Ground state of 9 logarithmic charges on the interval (0, 1) beside 2 fixed charges

9 classical unit charges move on the interval (0, 1), with the pair energy −ln|x − x′|. Each also has the energy U(x) = −3 ln|x| − 5 ln|x − 1|, from a charge 3 fixed at 0 and a charge 5 fixed at 1. Find the lowest energy E₀, and how close small clusters come to it from below.

Bounds are rounded outwards (lower ones down, upper ones up). Gaps come from the printed bounds.

With the order fixed, every term is convex, so the energy lies above its tangent plane and a stationary point is that sector's minimum. Following Stieltjes, let y = Π(x − x_i). The force on x_i from the other mobile charges is y″/(2y′), and must equal U′ = −3/x − 5/(x − 1). So (x² − x)y″ + (16x − 6)y′ vanishes at all 9 zeros of y, and is a multiple of y. The leading power fixes the factor as 216.

The operator acts as x ↦ 16x − 6, x² ↦ 34x² − 14x, x³ ↦ 54x³ − 24x², x⁴ ↦ 76x⁴ − 36x³, x⁵ ↦ 100x⁵ − 50x⁴, x⁶ ↦ 126x⁶ − 66x⁵, x⁷ ↦ 154x⁷ − 84x⁶, x⁸ ↦ 184x⁸ − 104x⁷, x⁹ ↦ 216x⁹ − 126x⁸. Matching powers from the top, each coefficient is the one before times −63/16, −52/31, −14/15, −33/58, −5/14, −2/9, −12/91, −7/100, −1/36, so y is proportional to the shifted Jacobi polynomial 1078800x⁹ − 4247775x⁸ + 7125300x⁷ − 6650280x⁶ + 3783780x⁵ − 1351350x⁴ + 300300x³ − 39600x² + 2772x − 77, with zeros at 0.075, 0.145, 0.229, 0.323, 0.424, 0.53, 0.636, 0.739, 0.837.

The energy needs only symmetric functions. The discriminant Π(x_i − x_j)² is 2⁻⁴²·3⁷·5⁻¹⁸·7⁸·11⁶·17⁷·29⁻¹³·31⁻¹⁵, while |y(0)| = 2⁻⁴·3⁻¹·5⁻²·7·11·29⁻¹·31⁻¹ and |y(1)| = 2⁻³·3⁻¹·5⁻¹·11·17·29⁻¹·31⁻¹. So
E₀ = 48 ln 2 + 4.5 ln 3 + 20 ln 5 − 7 ln 7 − 11 ln 11 − 8.5 ln 17 + 14.5 ln 29 + 15.5 ln 31,
which lies between 108.375636 and 108.375637.

Cluster bounds, for comparison. Averaging over all subsets of m charges, E is 72/(m(m − 1)) times the mean energy of a subset in the weaker field tU, with t = (m − 1)/8. The same equation gives a subset's minimum, here for some of the m. The last column is the gap per pair, relative to the unit coupling.
m | t | polynomial | best positions | minimum | factor | lower bound | gap
2 | 1/8 | 64x² − 56x + 7 | 0.151, 0.724 | 2.29382 | 36 | 82.577 | 72%
3 | 1/4 | 128x³ − 168x² + 60x − 5 | 0.12, 0.424, 0.769 | 7.79899 | 12 | 93.587 | 41%
4 | 3/8 | 112640x⁴ − 197120x³ + 114240x² − 24752x + 1547 | 0.104, 0.303, 0.551, 0.793 | 16.47694 | 6 | 98.861 | 26%
6 | 5/8 | … | 0.087, 0.202, 0.346, 0.505, 0.667, 0.818 | 43.48342 | 12/5 | 104.360 | 11%
8 | 7/8 | … | 0.078, 0.159, 0.256, 0.366, 0.484, 0.604, 0.721, 0.832 | 83.47916 | 9/7 | 107.330 | 2.9%